Moment hierarchy for the mixed-spin (1/2, 3/2) Heisenberg model on a bond-depleted simple cubic lattice, J = (0.6, −0.8, 1, 0.5)

Spins 1/2 (A and D sites) and 3/2 (B and C sites) sit on an infinite simple cubic lattice with 1/3 of its bonds removed. Its 3D cell has four sites (A, B, C, D), and D(0,1,1) is D shifted by (0,1,1) cells. Each cell's eight bonds form four symmetry classes:
class 1, J₁ = 0.6: B–D, B–D(0,1,1) (making chains)
class 2, J₂ = −0.8: A–C, A–C(0,−1,−1) (making chains)
class 3, J₃ = 1: A–C(0,−1,0), A–C(0,0,−1) (making chains)
class 4, J₄ = 0.5: A–B, A–B(−1,0,0) (making chains)
H = Σ J Sᵢ·Sⱼ counts each bond once, with ħ = 1. Bound the ground-state energy per site, e.

Bounds and proved ranges are rounded outwards (lower ends down, upper ends up). Gaps and percentages come from the printed numbers.

Let c₁, c₂, c₃, c₄ be the means of ⟨S·S⟩ over each class. Then e = 0.3 c₁ − 0.4 c₂ + 0.5 c₃ + 0.25 c₄. Adding angular momenta shows −c₂ ≥ −3/4 on a bond, 2c₁ ≥ −2 on a two-arm star (D, B, B(0,−1,−1)) and 2c₃ + c₄ ≥ −11/4 on a three-arm star (A, B, C(0,−1,0), C(0,0,−1)). Multiplying by 0.4, 0.15 and 0.25 and summing gives e ≥ −1.2875.

Any state bounds e from above. These repeat a unit along the given cell vectors, perhaps with commuting or disjoint gates on top, so that interval arithmetic can evaluate them on the infinite lattice.
optimized unit | repeated by | e ≤
eight unentangled spins | (1,0,0) (0,1,1) (0,1,−1) | −1.0875 + 10⁻⁶
eight spins with 16 commuting gates exp(−iθSᶻSᶻ), one a bond, in local axes | (1,0,0) (0,1,1) (0,1,−1) | −1.1983
one 8-site and two 4-site clusters | (1,0,0) (0,2,0) (0,0,2) | −1.1678
one 10-site and three 2-site clusters joined by two 3-site and four 2-site gates | (1,0,0) (0,2,−2) (0,1,1) | −1.1968

The matrix ⟨P†Q⟩ over any list of operators is positive semidefinite in every state. A ground state averaged over symmetries keeps its energy, so entries can be equated under translations and 8 point operations, and many vanish or coincide by spin symmetries and time reversal. Optimizing over the remaining entries, or moments, is a semidefinite program, whose dual certificate is verified in interval arithmetic. Lists are centred on A, B, C and D, with 1 included, and reach is the sum of an operator's sites' distances from the centre, in bonds. For example, with A, C, C(0,−1,0) as sites 0 to 2, the matrix's real part, summed over components, includes
P \ Q | S₀ | S₁ | S₂ | iS₀×S₁ | iS₀×S₂
S₀ | 3/4 | c₂ | c₃ | −c₂ | −c₃
S₁ | c₂ | 15/4 | ⟨S₁·S₂⟩ | c₂ | 0
S₂ | c₃ | ⟨S₁·S₂⟩ | 15/4 | 0 | c₃
iS₀×S₁ | −c₂ | c₂ | 0 | 15/8 − (1/2)c₂ | (1/2)⟨S₁·S₂⟩
iS₀×S₂ | −c₃ | 0 | c₃ | (1/2)⟨S₁·S₂⟩ | 15/8 − (1/2)c₃

rung | operators added (how many at each centre) | moments | e ≥ | relative gap to −1.1983 | uncertified c₁, c₂, c₃, c₄ | seconds
1 | Sᵢ to reach 1 (7+5+5+3) | 17 | −2.4318 | 103% | −1.677, 1.677, −1.677, −1.677 | <0.1
2 | Sᵢ to reach 3 (59+41+55+29) | 190 | −2.4318 | 103% | −1.677, 1.677, −1.677, −1.677 | <0.1
3 | Sᵢ·Sⱼ on bonds to reach 3 (24+16+24+8) | 281 | −1.3964 | 17% | −1.086, 0.745, −1.058, −0.975 | 0.1
4 | Sᵢ×Sⱼ on bonds to reach 3 (24+16+24+8) | 448 | −1.2677 | 5.8% | −1.012, 0.718, −0.950, −0.807 | 0.3
5 | rank-2 SᵢSⱼ on bonds to reach 3 (24+16+24+8) | 448 | −1.2677 | 5.8% | −1.012, 0.718, −0.950, −0.807 | 0.3
6 | products of spins two steps apart to reach 2 (87+54+66+21) | 1109 | −1.2286 | 2.5% | −0.986, 0.716, −0.909, −0.767 | 1
7 | three-spin products to reach 2 (60+24+24+4) | 1343 | −1.2274 | 2.4% | −0.984, 0.715, −0.909, −0.766 | 2
8 | Sᵢ to reach 4 (121+99+121+65); Sᵢ·Sⱼ on bonds to reach 5 (74+52+68+30); Sᵢ×Sⱼ on bonds to reach 5 (74+52+68+30); rank-2 SᵢSⱼ on bonds to reach 5 (74+52+68+30) | 4080 | −1.2221 | 2.0% | −0.982, 0.710, −0.905, −0.763 | 24
Rank 2 is the symmetric traceless part of the tensor product, and pairs two steps apart get all three products. Three-spin products live on connected triples, as Sᵢ(Sⱼ·Sₖ) and Sᵢ·(Sⱼ×Sₖ). The levels of a two-arm star require 2c₁ ≥ −2, but rungs 1, 2, 3, 4 and 5 have −3.354, −3.354, −2.172, −2.024 and −2.024. Rung 6 has −1.972.

Starting from rung 7's −1.2274, each group of operators is either dropped or extended by one shell, and the extensions' gains were used to choose rung 8:
operators | e ≥ if dropped | next reach (how many) | moments | e ≥ if extended
Sᵢ | −1.2505 | 4 (121+99+121+65) | 2407 | −1.2230
Sᵢ·Sⱼ on bonds | −1.2290 | 5 (74+52+68+30) | 1909 | −1.2273
Sᵢ×Sⱼ on bonds | −1.2340 | 5 (74+52+68+30) | 2450 | −1.2247
rank-2 SᵢSⱼ on bonds | −1.2274 | 5 (74+52+68+30) | 3016 | −1.2274
products of spins two steps apart | −1.2392 | not run | – | –
three-spin products | −1.2286 | 3 (132+72+104+28) | 2244 | −1.2262
Dropping Sᵢ costs most, 0.0231 or 79% of that rung's gap. Of the extensions that were run, that of Sᵢ gains most, 0.0044 or 15% of that rung's gap. Adding Sᵢ·Sⱼ on bonds gained 1.0354 at first, but only 0.0016 of that is lost by dropping them now.

Rung 8 raises the −1.2875 worked out above to −1.2221, with a separate certificate that isn't printed. So −1.2221 ≤ e ≤ −1.1983, which is 0.1108 to 0.1346 below the unentangled state's −1.0875. Quantum Monte Carlo on 1536 sites at temperature 1/20 gives an uncertified −1.2124 ± 0.0002, 41% of the way from the lower bound to the upper. Minimizing and maximizing a mean under rung 7 and e ≤ −1.1983 bounds it too.
symmetry-averaged mean | rung 8, uncertified | best trial state | proved range
c₁ | −0.982 | −0.950 | −0.991 to −0.864
c₂ | 0.710 | 0.695 | ≥ 0.619
c₃ | −0.905 | −0.890 | not run
c₄ | −0.763 | −0.761 | −0.892 to −0.575
S·S on A–D (2 steps) | 0.200 | not run | 0.098 to 0.245
S·S on A–A(0,1,0) (2 steps) | −0.229 | not run | −0.291 to −0.146
S·S on A–B(0,1,0) (3 steps) | 0.662 | not run | ≥ 0.387
S·S on A–C(1,0,0) (3 steps) | 0.678 | not run | not run
S·S on A–D(0,1,0) (4 steps) | −0.188 | not run | not run

At other values of J₄, rung 7 and a state with commuting gates, its repeating unit and angles chosen afresh for each row, give these bounds, beside the rung's uncertified means:
J₄ | e ≥ | e ≤ | relative gap | c₁ | c₂ | c₃ | c₄ | S·S on A–D
−0.1 | −1.0838 | −1.0535 | 2.9% | −0.99 | 0.71 | −0.95 | 0.62 | −0.16
0.1 | −1.0844 | −1.0540 | 2.9% | −0.99 | 0.71 | −0.95 | −0.64 | 0.17
0.3 | −1.1530 | −1.1240 | 2.6% | −0.99 | 0.71 | −0.93 | −0.72 | 0.19
0.7 | −1.3059 | −1.2760 | 2.3% | −0.98 | 0.72 | −0.89 | −0.80 | 0.21
0.9 | −1.3874 | −1.3564 | 2.3% | −0.97 | 0.72 | −0.87 | −0.83 | 0.22
1.3 | −1.5572 | −1.5234 | 2.2% | −0.96 | 0.71 | −0.84 | −0.87 | 0.22